Moment hierarchy for the spin-1/2 XXZ model on a planar tiling (3³; 3⁹), J = (1, 0.4), Δ = 3

Spins 1/2 with Pauli matrices X, Y, Z sit on an infinite planar tiling with the polygons (3³; 3⁹) around its vertices. Its 2D cell has two sites (A, B), and A(1,0) is A shifted by (1,0) cells. Each cell's six bonds form two symmetry classes:
class 1, J₁ = 1: A–A(1,0), A–A(0,1), A–A(1,−1) (making a connected net)
class 2, J₂ = 0.4: A–B, A–B(−1,0), A–B(0,−1) (making a connected net)
H = Σ J (XᵢXⱼ + YᵢYⱼ + Δ ZᵢZⱼ) counts each bond once, with Δ = 3. Bound the ground-state energy per site, e.

Bounds and proved ranges are rounded outwards (lower ends down, upper ends up). Gaps and percentages come from the printed numbers.

Let t₁, t₂ be the means of ⟨XX + YY⟩ over each class and z₁, z₂ those of ⟨ZZ⟩ over each class. Then e = 1.5 t₁ + 0.6 t₂ + 4.5 z₁ + 1.8 z₂. Averaged over spin rotations about z, a bond has ⟨XX⟩ = ⟨YY⟩ = t/2. Squares give a first bound. Products are symmetrized, so that anticommuting strings cancel, and a string outside H is bounded by ±1.
Call A site 0 and A(1,0), A(−1,0), A(0,1), A(0,−1), A(1,−1), A(−1,1), B, B(−1,0), B(0,−1) sites 1 to 9, with T₁ = X₀X₁+X₀X₂+X₀X₃+X₀X₄+X₀X₅+X₀X₆+Y₀Y₁+Y₀Y₂+Y₀Y₃+Y₀Y₄+Y₀Y₅+Y₀Y₆, T₂ = X₀X₇+X₀X₈+X₀X₉+Y₀Y₇+Y₀Y₈+Y₀Y₉, T₃ = Z₀Z₁+Z₀Z₂+Z₀Z₃+Z₀Z₄+Z₀Z₅+Z₀Z₆ and T₄ = Z₀Z₇+Z₀Z₈+Z₀Z₉. For V = 7.2 + T₁ + 0.48 T₃ + 0.1 T₄,
  0 ≤ V² = 51.84 + 14.4 T₁ + 6.912 T₃ + 1.44 T₄ + T₁² + 0.96 T₁T₃ + 0.2 T₁T₄ + 0.2304 T₃² + 0.096 T₃T₄ + 0.01 T₄².
On average T₁ = 6t₁, T₃ = 6z₁, T₄ = 3z₂, T₁² ≤ 48 + 12t₁ − 12z₁, T₁T₃ = −6t₁, T₁T₄ = 0, T₃² ≤ 24 + 12z₁, T₃T₄ ≤ 12 + 6z₂ and T₄² ≤ 9, so 92.64 t₁ + 32.2368 z₁ + 4.896 z₂ ≥ −106.6116.
Call B site 0 and A, A(1,0), A(0,1) sites 1 to 3, with T₁ = X₀X₁+X₀X₂+X₀X₃+Y₀Y₁+Y₀Y₂+Y₀Y₃ and T₂ = Z₀Z₁+Z₀Z₂+Z₀Z₃. For V = 0.52 − 0.3 T₁ + T₂,
  0 ≤ V² = 0.2704 − 0.312 T₁ + 1.04 T₂ + 0.09 T₁² − 0.6 T₁T₂ + T₂².
On average T₁ = 3t₂, T₂ = 3z₂, T₁² = 6 + 6t₁ − 6z₂, T₁T₂ = −3t₂ and T₂² = 3 + 6z₁, so 0.54 t₁ + 0.864 t₂ + 6z₁ + 2.58 z₂ ≥ −3.8104.
Multiplying by 0.0122 and 0.6844 and adding gives e ≥ −3.9085 + R, with the remainder R = 0.00022 t₁ + 0.00868 t₂ + 0.00032 z₁ − 0.02549 z₂ (rounded away from zero). Since t₁ ≥ −2, t₂ ≥ −2, z₁ ≥ −1 and z₂ ≤ 1, R ≥ −0.04361. So e ≥ −3.9522.

Any state bounds e from above. These repeat a unit along the given cell vectors, perhaps with commuting or disjoint gates on top, so that interval arithmetic can evaluate them on the infinite lattice.
optimized unit | repeated by | e ≤
four unentangled spins | (1,0) (1,−2) | −2.1 + 10⁻⁶
four spins with 12 commuting gates exp(−iθSᶻSᶻ), one a bond, in local axes | (1,0) (1,−2) | −2.3116
one 16-site and four 1-site clusters | (4,−2) (1,2) | −2.2686
one 16-site and four 1-site clusters joined by two 4-site gates | (4,−2) (1,2) | −2.3094

The matrix ⟨P†Q⟩ over any list of operators is positive semidefinite in every state. A ground state averaged over symmetries keeps its energy, so entries can be equated under translations and 6 point operations, and many vanish or coincide by spin symmetries and time reversal. Optimizing over the remaining entries, or moments, is a semidefinite program, whose dual certificate is verified in interval arithmetic. Lists are centred on A and B, with 1 included, and reach is the sum of an operator's sites' distances from the centre, in bonds. For example, with A, A(1,0), B, A(−1,0) as sites 0 to 3, the matrix's real part includes
P \ Q | X₀ | X₁ | X₂ | iZ₀Y₂ | iZ₀Y₃
X₀ | 1 | (1/2)t₁ | (1/2)t₂ | (1/2)t₂ | (1/2)t₁
X₁ | (1/2)t₁ | 1 | (1/2)t₂ | 0 | 0
X₂ | (1/2)t₂ | (1/2)t₂ | 1 | −z₂ | 0
iZ₀Y₂ | (1/2)t₂ | 0 | −z₂ | 1 | ⟨Y₂Y₃⟩
iZ₀Y₃ | (1/2)t₁ | 0 | 0 | ⟨Y₂Y₃⟩ | 1

rung | operators added (how many at each centre) | moments | e ≥ | relative gap to −2.3116 | uncertified t₁, t₂, z₁, z₂ | seconds
1 | X, Y, Z to reach 1 (30+12); H's own bond strings to reach 1 (27+9) | 14 | −2.8801 | 25% | −0.44, −0.23, −0.41, −0.13 | <0.1
2 | X, Y, Z to reach 2 (93+57); H's own bond strings to reach 2 (63+18) | 147 | −2.8024 | 21% | −0.53, −0.25, −0.33, −0.20 | 0.1
3 | other Pauli strings on bonds to reach 2 (126+36) | 252 | −2.6028 | 13% | −0.37, −0.28, −0.33, −0.21 | 0.2
4 | products of spins two steps apart to reach 2 (405+135) | 1397 | −2.5736 | 11% | −0.36, −0.25, −0.33, −0.21 | 3
5 | X, Y, Z to reach 3 (192+138); H's own bond strings to reach 3 (153+72); other Pauli strings on bonds to reach 3 (306+144); three-spin products to reach 2 (972+81) | 3982 | −2.4786 | 7.2% | −0.32, −0.24, −0.32, −0.24 | 48
Three-spin products live on connected triples.

Starting from rung 4's −2.5736, each group of operators is either dropped or extended by one shell, and the extensions' gains were used to choose rung 5:
operators | e ≥ if dropped | next reach (how many) | moments | e ≥ if extended
X, Y, Z | −2.5815 | 3 (192+138) | 1445 | −2.5348
H's own bond strings | −2.6575 | 3 (153+72) | 1947 | −2.5716
other Pauli strings on bonds | −2.5815 | 3 (306+144) | 2058 | −2.5443
products of spins two steps apart | −2.6028 | not run | – | –
three-spin products | absent | 2 (972+81) | 1397 | −2.5375
Dropping H's own bond strings costs most, 0.0839 or 32% of that rung's gap. Of the extensions that were run, that of X, Y, Z gains most, 0.0388 or 15% of that rung's gap. Adding other Pauli strings on bonds gained 0.1996 at first, but only 0.0079 of that is lost by dropping them now.

Rung 5 raises the −3.9522 worked out above to −2.4786, with a separate certificate that isn't printed. So −2.4786 ≤ e ≤ −2.3116, which is 0.2116 to 0.3786 below the unentangled state's −2.1. Diagonalizing 16 sites with periods (3,−2) (1,2) gives an uncertified −2.3131. Minimizing and maximizing a mean under rung 4 and e ≤ −2.3116 bounds it too.
symmetry-averaged mean | rung 5, uncertified | best trial state | proved range
t₁ | −0.317 | −0.192 | −0.549 to −0.016
t₂ | −0.245 | −0.116 | −0.628 to 0.217
z₁ | −0.319 | −0.308 | not run
z₂ | −0.235 | −0.315 | −0.362 to 0.000
XX on A–B(1,−1) (2 steps) | 0.026 | not run | −0.250 to 0.373
XX on A–B(1,0) (2 steps) | 0.021 | not run | −0.225 to 0.225
XX on A–B(2,−1) (3 steps) | −0.011 | not run | −0.421 to 0.419
XX on A–B(1,1) (3 steps) | 0.013 | not run | not run
XX on A–B(−2,−2) (4 steps) | 0.055 | not run | not run

At other values of Δ, rung 4 and a state with commuting gates, its repeating unit and angles chosen afresh for each row, give these bounds, beside the rung's uncertified means:
Δ | e ≥ | e ≤ | relative gap | t₁ | t₂ | z₁ | z₂ | XX on A–B(1,−1)
0 | −1.0499 | −0.8644 | 21% | −0.57 | −0.33 | −0.14 | −0.07 | 0.13
1 | −1.4009 | −1.1014 | 27% | −0.51 | −0.28 | −0.26 | −0.14 | 0.09
2 | −1.9583 | −1.6650 | 18% | −0.40 | −0.26 | −0.33 | −0.17 | 0.03
4 | −3.2100 | −2.9719 | 8.0% | −0.32 | −0.24 | −0.33 | −0.24 | 0.03
5 | −3.8607 | −3.6445 | 5.9% | −0.29 | −0.23 | −0.33 | −0.26 | 0.03
7 | −5.1894 | −5.0093 | 3.6% | −0.24 | −0.21 | −0.33 | −0.29 | 0.02